Lower bounds from smaller clusters, for charges (−1, −1, +4, −1) of masses (3, 3, 1.5, 1) in a plane

Four point charges move in a continuous plane, with H = Σ pᵢ²/2mᵢ + Σᵢ<ⱼ qᵢqⱼ/rᵢⱼ and ħ = 1. Particles 1 to 4 have charges −1, −1, +4, −1 and masses 3, 3, 1.5, 1. E is the bottom of the spectrum, at zero total momentum, with identical particles symmetric in space. Labels such as 13 name groups of particles. Bound E by splitting H.

Bounds are rounded outwards (lower ones down, upper ones up). Gaps, and percentages of them, come from the printed numbers.

If H is split into pieces, E is at least the sum of their ground energies. An attraction −g/r with kinetic energy νk²/2, where the momentum k is conjugate to the separation, has the ground energy −2g²/ν. An isolated pair has ν = 1/mᵢ + 1/mⱼ:
attracting pairs | g | ν | energy alone
13, 23 | 4 | 1 | −32
34 | 4 | 5/3 | −19.2

Drop the repulsions (12, 14, 24) and divide each particle's kinetic energy equally among its attractions. Rounded down, the pairs get ν₁₃ = ν₂₃ = 5/9; ν₃₄ = 11/9, so E ≥ −2[2 × 16/(5/9) + 16/(11/9)] ≥ −141.39. Better, particle 3 gives 0.5 to 13 and 0.5 to 23. Then ν₁₃ = ν₂₃ = 2/3; ν₃₄ = 1, and E ≥ −2[2 × 16/(2/3) + 16/1] = −128.00.

At zero total momentum p₁ can be eliminated, and any combination Σcₙpₙ with cⱼ − cᵢ = 1 (and c₁ = 0) is conjugate to the separation of i and j. A semidefinite program picks
k₁₃ = 0.626p₂ + p₃ + 0.605p₄, ν₁₃ = 0.85
k₂₃ = −0.626p₂ + 0.374p₃ − 0.021p₄, ν₂₃ = 0.85
k₃₄ = −0.146p₃ + 0.854p₄, ν₃₄ = 1.4
To three decimals, Σνk² is 0.666p₂² + 0.999p₃² + 1.333p₄² + 0.666p₂·p₃ + 0.666p₂·p₄ + 0.666p₃·p₄, and twice the kinetic energy is 0.667p₂² + p₃² + 1.333p₄² + 0.667p₂·p₃ + 0.667p₂·p₄ + 0.667p₃·p₄. Unrounded, the latter minus the former is positive semidefinite. So E ≥ −2[2 × 16/0.85 + 16/1.4] ≥ −98.16.

A triple can also keep part of a repulsion. Each takes a positive part of the kinetic form, which fixes its three ν (rounded here, with their shares of the isolated values; the rest of each is spent in triples that lack that pair). Its energy is at least inf (hφ)/φ for its Hamiltonian h and any φ > 0 (Barta). Here log φ is a polynomial of 255 terms in compactified distances, and Bernstein expansions verify the infimum. With optimized shares:
123: potential −2.8/r₁₃ − 2.8/r₂₃ + 1/r₁₂, with ν₁₃ = 0.6926 (69%), ν₂₃ = 0.6926 (69%), ν₁₂ = 0.3811 (57%). Its pair 13 alone would have −22.64, and the triple is above −39.475.
134 (and likewise 234): potential −1.2/r₁₃ − 2/r₃₄ + 1/r₁₄, with ν₁₃ = 0.2818 (28%), ν₃₄ = 0.7724 (46%), ν₁₄ = 0.4817 (36%). Its pair 34 alone would have −10.36, and the triple is above −14.693.
So E ≥ −39.475 − 2 × 14.693 ≥ −68.87.

From above, 200 correlated Gaussians give E ≤ −67.24, in ball arithmetic. Relative to that energy:
pieces | E ≥ | gap | seconds
pairs, equal shares | −141.39 | 110% | –
pairs, tuned shares | −128.00 | 90% | –
pairs, mixed momenta | −98.16 | 46% | 0.04
triples | −68.87 | 2.4% | 110
Thus −68.87 ≤ E ≤ −67.24, from the row for triples. Triples close 95% of the gap that pairs leave.

The rest is uncertified. The triples' own trial energies add up to −68.44, so up to about 26% of their gap comes from bounding them, and the rest from the splitting. With the repulsions dropped, the best triples would give about −95.6. In the Gaussian state the repulsion is 10.4 (12) and 12.2 (14, 24), or 73% of the pairs' gap of 30.92. Each triple's mean in that state exceeds its bound. The last column is the loss, relative to |E|, of the best splitting without that triple and its copies.
triple | mean | excess, over all copies | loss without it
123 | −38.943 | 0.532 | 19%
134 (×2) | −14.151 | 1.084 | 22%

The relaxations' optimal ⟨1/r⟩, beside the Gaussian state's:
pairs | coupling | pairs' optimum | triples' optimum | Gaussians
12 | +1 | dropped | 10 | 10.4
13, 23 | −4 | 18.8 | 16 | 15.8
14, 24 | +1 | dropped | 5.8 | 6.10
34 | −4 | 11.4 | 8.0 | 7.68